A particle in a convex heptagon

The vertices are A(0, 0), B(5, 0), C(6, 1), D(6, 2), E(3, 3), F(2, 3) and G(1, 2). Bound the lowest eigenvalue λ of the continuum −∇² with hard walls.

Bounds are rounded outwards (lower ones down, upper ones up), and mean energies are rounded up. Gaps and errors come from the printed bounds.

Each side has a linear function d that vanishes on it, and a point's distance from it is d/|∇d|.

side | function | length | value at (3, 3/2) | length/distance
AB | d₁ = y | 5 | 3/2 | 10/3
BC | d₂ = y + 5 − x | √2 | 7/2 | 4/7
CD | d₃ = 6 − x | 1 | 3 | 1/3
DE | d₄ = 12 − x − 3y | √10 | 9/2 | 20/9
EF | d₅ = 3 − y | 1 | 3/2 | 2/3
FG | d₆ = x + 1 − y | √2 | 5/2 | 4/5
GA | d₇ = 2x − y | √5 | 9/2 | 10/9

The area is S = 13.5, the perimeter P = 15.2268, and the last column adds up to Q = 9.0381. As d₁ + d₅ = 3, the inradius is R ≤ 3/(1 + 1) ≤ 1.500. With j = 2.4048255… the first zero of J₀, the classical inequalities for convex regions give:

name | inequality | bound
Hersch | λ ≥ (π/2R)² | 1.096
Makai | λ ≥ (πP/4S)² | 0.7847
Faber–Krahn | λ ≥ πj²/S | 1.345
Pólya–Szegő | λ ≤ j²Q/2S | 1.936
Pólya | λ ≤ (πP/2S)² | 3.139

Next, |∇ψ|² = (1/10)(∂xψ + 3∂yψ)² + (1/10)(3∂xψ − ∂yψ)². The longest chords in these directions are 1×(1, 3) (between F and (1, 0)) and (3/2)×(3, −1) (between G and (11/2, 1/2)). On a chord t×v, the squared derivative along v costs at least π²/t², so λ ≥ π²(1/10 + 2/45) ≥ 1.425.

Barta's bound is the infimum of −∇²φ/φ for a positive φ. With φ = d₁ d₃^0.9 d₄^0.5 d₅^0.4 d₇^0.9 that ratio is

0.09/d₃² + 2.5/d₄² + 0.24/d₅² + 0.45/d₇² + 3/(d₁d₄) + 0.8/(d₁d₅) + 1.8/(d₁d₇) − 0.9/(d₃d₄) + 3.24/(d₃d₇) − 1.2/(d₄d₅) − 0.9/(d₄d₇) − 0.72/(d₅d₇).

Exact Bernstein coefficients on 13 triangles show it to be at least 1.15. At (3, 1.7), where d = (1.7, 3.7, 3, 3.9, 1.3, 2.3, 4.3), it is 1.157. This bound is below Faber–Krahn's.

Crouzeix–Raviart elements prove λ₂ ≥ 3.02, so Temple's bound is mean − variance/(3.02 − mean). The trial states are d₁d₂d₃d₄d₅d₆d₇ times a polynomial. The mean energy and variance below belong to the polynomial that is best for Temple, and Rayleigh's upper bound has its own.

degree | terms | mean | variance | Temple | Rayleigh | gap/Rayleigh | time
0 | 1 | 2.513 | 6.24 | no bound | 2.513 | – | 8 ms
1 | 3 | 1.986 | 1.686 | 0.355 | 1.932 | 82% | 10 ms
2 | 6 | 1.883 | 1.502 | 0.561 | 1.809 | 69% | 10 ms
4 | 15 | 1.868 | 1.217 | 0.811 | 1.735 | 53% | 20 ms
6 | 28 | 1.900 | 0.971 | 1.033 | 1.714 | 40% | 40 ms
8 | 45 | 1.922 | 0.818 | 1.177 | 1.7056 | 31% | 50 ms

Lehmann–Goerisch with 826 quintic finite-element functions gives 1.700041 ≤ λ ≤ 1.700045. Measured from the latter, Temple's error at degree 8 is about 94 times Rayleigh's. At G, with 161.6°, ψ grows as r^1.11, but these polynomials as r².